A sum of squares for the Hubbard model on an infinite sawtooth chain

The operator cᵢσ removes an electron of spin σ, with nᵢσ = c†ᵢσcᵢσ and nᵢ = nᵢ↑ + nᵢ↓. Summing over both spins, over sites 1 and 2 and over the bonds 1–2, 1–3, 2–3, h = −Σ t(c†ᵢσcⱼσ + h.c.) + Σ U nᵢ↑nᵢ↓ + Σ ε nᵢ. The number of particles is free. H is the sum of h over all shifts of the site numbers by multiples of 2. Enclose the ground-state energy per cell, e₀, for
  t = 2 on 2–3 and 1 elsewhere; U = 2; ε = −3

The aim is to write the energy as a constant plus squares A†A, whose means cannot be negative. H is unchanged by complex conjugation, ↑ ↔ ↓ and shifts. Average the ground state over the group that these generate, and write ≃ between operators that then have equal means. Then h ≃ −6n₁↑ − 6n₂↑ − 4c†₁↑c₂↑ − 4c†₁↑c₃↑ − 8c†₂↑c₃↑ + 2n₁↑n₁↓ + 2n₂↑n₂↓. Take
  A₁ = 4c†₁↑ + 6c†₂↑ + 6c†₃↑ − n₃↓c†₃↑
    A₁†A₁ = 88 − 16n₁↑ − 36n₂↑ − 36n₃↑ − 11n₃↓ + 11n₃↑n₃↓ − (24c†₁↑c₂↑ + 24c†₁↑c₃↑ + 36c†₂↑c₃↑ − 4n₃↓c†₁↑c₃↑ − 6n₃↓c†₂↑c₃↑ + h.c.) ≃ 88 − 63n₁↑ − 36n₂↑ − 48c†₁↑c₂↑ − 48c†₁↑c₃↑ − 72c†₂↑c₃↑ + 11n₁↑n₁↓ + 8n₃↑c†₁↓c₃↓ + 12n₃↑c†₂↓c₃↓
  A₂ = 5c†₂↑ + 2c†₃↑ − 4n₂↓c†₂↑
    A₂†A₂ = 29 − 25n₂↑ − 24n₂↓ − 4n₃↑ + 24n₂↑n₂↓ − (10c†₂↑c₃↑ − 8n₂↓c†₂↑c₃↑ + h.c.) ≃ 29 − 4n₁↑ − 49n₂↑ − 20c†₂↑c₃↑ + 24n₂↑n₂↓ + 16n₂↑c†₂↓c₃↓
  A₃ = 6 − 2n₂↑ − 6n₃↑ − c†₁↑c₂↑ − 4c†₂↑c₃↑ + 2n₂↑n₂↓
    A₃†A₃ = 36 − 19n₂↑ − 20n₃↑ − n₁↑n₂↑ + 20n₂↑n₂↓ + 8n₂↑n₃↑ − 24n₂↑n₂↓n₃↑ − (6c†₁↑c₂↑ + 16c†₂↑c₃↑ + 8n₂↓c†₂↑c₃↑ − 6n₃↑c†₁↑c₂↑ + h.c.) ≃ 36 − 20n₁↑ − 19n₂↑ − 12c†₁↑c₂↑ − 32c†₂↑c₃↑ − n₁↑n₂↑ + 20n₂↑n₂↓ + 8n₂↑n₃↑ − 16n₂↑c†₂↓c₃↓ + 12n₃↑c†₁↑c₂↑ − 24n₂↑n₂↓n₃↑
  A₄ = 2c†₃↑c₁↑ + 3c†₃↑c₂↑ − 6n₃↑n₃↓
    A₄†A₄ = 4n₁↑ + 9n₂↑ − 4n₁↑n₃↑ − 9n₂↑n₃↑ + 36n₃↑n₃↓ + (6c†₁↑c₂↑ − 6n₃↑c†₁↑c₂↑ − 12n₃↓c†₁↑c₃↑ − 18n₃↓c†₂↑c₃↑ + h.c.) ≃ 4n₁↑ + 9n₂↑ + 12c†₁↑c₂↑ + 36n₁↑n₁↓ − 4n₁↑n₃↑ − 9n₂↑n₃↑ − 12n₃↑c†₁↑c₂↑ − 24n₃↑c†₁↓c₃↓ − 36n₃↑c†₂↓c₃↓
Let W = 3A₁†A₁ + 2A₂†A₂ + A₃†A₃ + A₄†A₄, and compare it with the energy term by term:
operator | coefficient in W | in 36h
c†₁↑c₂↑ | 3·(−48) − 12 + 12 = −144 | −144
c†₁↑c₃↑ | 3·(−48) = −144 | −144
c†₂↑c₃↑ | 3·(−72) + 2·(−20) − 32 = −288 | −288
n₁↑n₁↓ | 3·11 + 36 = 69 | 72
n₂↑n₂↓ | 2·24 + 20 = 68 | 72
n₁↑ | 3·(−63) + 2·(−4) − 20 + 4 = −213 | −216
n₂↑ | 3·(−36) + 2·(−49) − 19 + 9 = −216 | −216
n₃↑c†₁↓c₃↓ | 3·8 − 24 = 0 | 0
n₃↑c†₂↓c₃↓ | 3·12 − 36 = 0 | 0
n₂↑c†₂↓c₃↓ | 2·16 − 16 = 16 | 0
n₂↑n₃↑ | 8 − 9 = −1 | 0
n₃↑c†₁↑c₂↑ | 12 − 12 = 0 | 0
n₂↑n₂↓n₃↑ | −24 | 0
n₁↑n₂↑ | −1 | 0
n₁↑n₃↑ | −4 | 0
1 | 3·88 + 2·29 + 36 = 358 | 0
So 36h ≃ W − 358 − 3n₁↑ + 3n₁↑n₁↓ + n₁↑n₂↑ + 4n₁↑n₃↑ + 4n₂↑n₂↓ + n₂↑n₃↑ − 16n₂↑c†₂↓c₃↓ + 24n₂↑n₂↓n₃↑. As ⟨W⟩ ≥ 0 and products of n's have means in [0, 1] and the other terms in [−½, ½], e₀ ≥ (−358 − 3 − 8)/36 = −41/4 = −10.25.

For an upper bound, take the state (unnormalized; a ket lists its sites' occupations 0, ↑, ↓ or 2, and its own creation operators stand in the order of those sites, ↑ before ↓), repeated every two sites:
  3|20⟩ + 4|↑↓⟩ − 4|↓↑⟩ + 3|02⟩ on sites 2 and 3, with ⟨c†₂↑c₃↑⟩ = ⟨c†₂↓c₃↓⟩ = 12/25, ⟨n₃↑n₃↓⟩ = ⟨n₂↑n₂↓⟩ = 9/50, ⟨n₃↑⟩ = ⟨n₃↓⟩ = ⟨n₂↑⟩ = ⟨n₂↓⟩ = 1/2
The blocks are created one after another. Between two of them, hopping has mean 0, and densities are independent. This gives −8·(12/25) = −96/25 from the hopping, 4·(9/50) = 18/25 from the interaction and −12·(1/2) = −6 from the site terms. So ⟨h⟩ = −9.12.

Hence −10.25 ≤ e₀ ≤ −9.12, a gap of 29% of the energy that the trial state gains by hopping (3.84). A ring of 6 sites gives −9.599 (uncertified).